Ground state of 4 logarithmic charges on the interval (−2, 3) beside 3 fixed charges

4 classical unit charges move on the interval (−2, 3), with the pair energy −ln|x − x′|. Each also has the energy U(x) = −(3/2) ln|x + 2| − (1/2) ln|x| − 3 ln|x − 3|, from a charge 3/2 fixed at −2, a charge 1/2 fixed at 0 and a charge 3 fixed at 3. Find the lowest energy E₀, and how many charges lie on each side of 0.

Bounds, including the cost of any other n, are rounded outwards (lower ones down, upper ones up). Gaps come from the printed bounds.

With the order fixed, and the number n of charges left of 0, every term is convex, so the energy lies above its tangent plane and a stationary point is that sector's minimum. Following Stieltjes, let y = Π(x − x_i). The force on x_i from the other mobile charges is y″/(2y′), and must equal U′ = −(3/2)/(x + 2) − (1/2)/x − 3/(x − 3). So (x³ − x² − 6x)y″ + (10x² + 2x − 6)y′ vanishes at all 4 zeros of y, and is a multiple of y. The leading power fixes the factor as 52x + λ, with λ still free.

Moving 52xy to the left leaves a tridiagonal eigenvalue problem for λ:
1 ↦ −52x
x ↦ −42x² + 2x − 6
x² ↦ −30x³ + 2x² − 24x
x³ ↦ −16x⁴ − 54x²
x⁴ ↦ −4x⁴ − 96x³
The leading minors of λ minus this matrix, by the three-term recursion, are
λ
λ² − 2λ − 312
λ³ − 4λ² − 1316λ + 624
λ⁴ − 4λ³ − 2936λ² + 3864λ + 505440
λ⁵ − 4488λ³ − 1736λ² + 2542272λ + 1063296

The last has 5 real roots. Each gives a y with a different n, as isolating its zeros in interval arithmetic shows, so every sector is covered. Σx and E use the unrounded zeros.
λ | Σx | zeros | n | E, at least
−61.598 | −3.6 | −1.672, −1.179, −0.61, −0.139 | 4 | −13.2637
−25.81 | −1.363 | −1.595, −0.986, −0.301, 1.519 | 3 | −16.7031
−0.418 | 0.224 | −1.511, −0.755, 0.744, 1.746 | 2 | −17.593793
25.766 | 1.86 | −1.369, 0.282, 1.044, 1.903 | 1 | −16.4673
62.06 | 4.129 | 0.133, 0.624, 1.315, 2.056 | 0 | −12.6821
Each sector attains its E, so −17.593793 ≤ E₀ ≤ −17.593792, with n = 2. Any other n costs at least 0.89 more. For n = 2, y ≈ x⁴ − 0.2239x³ − 3.203x² + 0.1034x + 1.483.

Cluster bounds, for comparison. Averaging over all subsets of m charges, E is 12/(m(m − 1)) times the mean energy of a subset in the weaker field tU, with t = (m − 1)/3. The same equation gives a subset's minimum. The last column is the gap per pair, relative to the unit coupling.
m | t | best positions | minimum | factor | lower bound | gap
2 | 1/3 | −1.311, 1.415 | −3.45541 | 6 | −20.733 | 52%
3 | 2/3 | −1.505, −0.524, 1.501 | −9.12157 | 2 | −18.244 | 11%